Frustrating spins 1 on an 8-site fragment of the triangular lattice

All 8 sites have spin s = 1. H = Σ J Sᵢ·Sⱼ over 13 bonds:
J = 1 on 1–2, 1–3, 2–4, 2–5, 3–4, 3–6, 4–7, 5–7, 6–7, 7–8
J = x on 1–4, 4–5, 4–6
As x rises from 0, bound the first point x* at which the ground state's total spin changes.

Bounds are rounded outwards (lower ones down, upper ones up), and the intercepts and slopes of the states' lines are rounded up. Percentages come from the printed bounds.

Write H = A + xB. For x ≤ 0, Lieb–Mattis applies to the sublattices {1,4,5,6,8} and {2,3,7}, of spins 5×1 = 5 and 3×1 = 3, so S = 2. Let E be the lowest energy with S = 2, and F that of the other 8 sectors. Certified diagonalization (<0.1 s) gives, at x = 0:
S | multiplets | energy ≥ | slope ⟨B⟩ ≤
0 | 91 | −10.815 | 2.809
1 | 232 | −11.731 | 2.838
2 | 280 | −12.687 | 2.903
3 | 238 | −10.792 | 2.884
4 | 154 | −8.166 | 2.860
5 | 76 | −4.785 | 2.832
The 3 sectors left out have energy ≥ −0.651.

Split B into solvable pieces, with S(…) summing spins:
  S₄·S(1,5,6) ≥ −1×(3 + 1) = −4
So B ≥ −4. By Weyl, F ≥ −11.731 − 4x while E's state at x = 0 gives E ≤ −12.686 + 2.903x, so x* ≥ 0.955/6.903 ≥ 0.138.

E and F are concave, so they lie above their chords and below their states' lines ⟨A⟩ + x⟨B⟩. The spin holds while one of E's lines is under F's chords, and has changed once one of F's lines is under E's chords. A coarse scan first finds the spin changed at x = 1, so start there.
x = 1: E ≥ −10.094 with line −10.031 − 0.062x, and F ≥ −10.892 (S = 1) with line −9.691 − 1.199x.
  −12.686 + 2.903x minus F's chord is −0.955 at 0 and 1.109 at 1, so x* ≥ 1×0.955/2.064 ≥ 0.46.
  −9.691 − 1.199x minus E's chord is 2.996 at 0 and −0.796 at 1, so x* ≤ 1×2.996/3.792 ≤ 0.80.
x = 0.6: E ≥ −10.966 with line −12.644 + 2.799x, and F ≥ −10.492 (S = 1) with line −10.077 − 0.689x.
  [0, 0.6] is safe: at worst, at 0.6, −10.964 < −10.492.
  −12.644 + 2.799x minus F's chord is −0.4726 at 0.6 and 1.047 at 1, so x* ≥ 0.6 + 0.4×0.4726/1.5196 ≥ 0.724.
  −9.691 − 1.199x minus E's chord is 0.5556 at 0.6 and −0.796 at 1, so x* ≤ 0.6 + 0.4×0.5556/1.3516 ≤ 0.765.
x = 0.78: E ≥ −10.476 with line −12.496 + 2.591x, and F ≥ −10.653 (S = 1) with line −9.871 − 1x.
  −12.496 + 2.591x minus F's chord is −0.4494 at 0.6 and 0.17798 at 0.78, so x* ≥ 0.6 + 0.18×0.4494/0.62738 ≥ 0.7289.
  −9.871 − 1x minus E's chord is 0.495 at 0.6 and −0.175 at 0.78, so x* ≤ 0.6 + 0.18×0.495/0.67 ≤ 0.7330.
x = 0.73: E ≥ −10.6074 with line −12.5677 + 2.6856x, and F ≥ −10.6036 (S = 1) with line −9.9014 − 0.9616x.
  [0.6, 0.73] is safe: at worst, at 0.73, −10.607 < −10.604.
  −12.5677 + 2.6856x minus F's chord is −0.003612 at 0.73 and 0.180068 at 0.78, so x* ≥ 0.73 + 0.05×0.003612/0.18368 ≥ 0.7309.
  −9.9014 − 0.9616x minus E's chord is 0.004032 at 0.73 and −0.175448 at 0.78, so x* ≤ 0.73 + 0.05×0.004032/0.17948 ≤ 0.7312.

So 0.7309 ≤ x* ≤ 0.7312. The width is 0.041% of the lower end, and Weyl's bound reached 19% of that end. To first order in x, S = 1 would cross at (−11.731 + 12.687)/(2.903 − 2.838) ≈ 14.7. Classical spins start to cant near 0.667. Further diagonalization finds a ground state with S = 1 at x = 0.733 and 1; S = 0 at x = 1.5, 2, 3, 5 and 10.